A Landau-level droplet of five spin-polarized fermions at L = 38 with second-level Coulomb repulsion: bounds from smaller clusters

Five spin-polarized fermions in the plane are restricted to one Landau level, with orbitals of angular momentum 0, 1, 2, … and total angular momentum L = 38, which leaves 540 states. A pair of relative angular momentum m (odd) has the energy V_m = [(2m − 1)!!/(2m)!!] (8m − 3)(8m − 11)/[16(2m − 1)(2m − 3)], which is 1/r in the n = 1 level, scaled. Bound the least interaction energy E.

Bounds are rounded outwards (lower ones down, upper ones up), the certificate's constant down, and the first term of each S(x) up. Gaps come from the printed numbers.

The energy is Σ V_m n_m, where n_m ≥ 0 is the mean number of pairs with that m, so conditions on the n_m bound it from below. The m of the 10 pairs sum to 5/2 times the part of L that isn't in the centre of mass, so Σ m n_m ≤ 5·38/2 = 95, a mean m ≤ 19/2. The optimum, on the convex hull of V_m, is n₉ = 7.5 and n₁₁ = 2.5, with V₉ ≈ 0.1913 and V₁₁ ≈ 0.1724, so E ≥ 7.5·0.1913 + 2.5·0.1724 → 1.86.

The guiding-centre structure factor at wave number √x is a mean square. Averaged over directions, that says S(x) = 2.5 exp(x/2) + Σ n_m L_m(x) ≥ 0, with Laguerre's L_m. With the first term rounded up, that optimum has S(0.4) ≈ 3.06 + 7.5·(−0.492) + 2.5·(−0.445) ≈ −1.7. Imposing it at 19 points up to x = 5 gives 2.05, at n₅ ≈ 3.72, n₇ ≈ 2.22 and n₁₅ ≈ 4.06 (rounded afterwards). The rounded certificate is V_m ≥ 0.36 − 0.0124 m + 0.12 L_m(0.4) for m = 1, 3, …, 37, so E ≥ 10·0.36 − 0.0124·95 − 0.12·3.06 ≥ 2.05.

Clusters give another bound. Let e_k(M) be the least energy of k particles with angular momentum M. Any k of the five have the same energy per pair as the whole, and a mean internal M ≤ 38(k − 1)/4, so the lower convex hull of e_k over all M ≤ 38 bounds that energy. Only M near the mean are listed, but the hull also takes in the others, bounded by diagonalization or by the hull for k − 1.
k = 3, mean M ≤ 19: for M = 14 to 24, e₃ ≥ 0.7316, 0.6518, 0.6518, 0.6419, 0.5885, 0.5885, 0.5809, 0.5409, 0.5409, 0.5348, 0.5034. The hull rests on M = 18 and 21, so E ≥ (10/3)·[(2/3)·0.5885 + (1/3)·0.5409] ≥ 1.90.
k = 4, mean M ≤ 57/2: for M = 24 to 33, e₄ ≥ 1.388, 1.3693, 1.2803, 1.2803, 1.2626, 1.2495, 1.1779, 1.1779, 1.1636, 1.1516. The hull rests on M = 26 and 30, so E ≥ (10/6)·[(3/8)·1.2803 + (5/8)·1.1779] ≥ 2.02.

From above, the best single configuration, in the orbitals 0, 8, 9, 10, 11, has n₁, n₃, …, n₁₅ ≈ 0.46, 1.60, 2.37, 1.27, 0.59, 0.52, 0.53, 0.59 and, from all its unrounded n_m, E ≤ 2.34. Diagonalization gives 0.02, 1.38, 2.14, 1.64, 1.18, 0.78, 0.57, 0.54 and E ≤ 2.18.
bound | largest matrix | E ≥ | gap/2.18 | time
pairs | 1 | 1.86 | 15% | –
pairs and S(x) | 1 | 2.05 | 6.0% | 10 ms
k = 3 | 48 | 1.90 | 13% | 20 ms
k = 4 | 351 | 2.02 | 7.3% | 0.2 s

For L = 35 to 40, the best of these methods, rerun at each L, put E in [2.14, 2.26], [2.11, 2.26], [2.08, 2.22], [2.05, 2.18], [2.02, 2.17], [1.99, 2.09].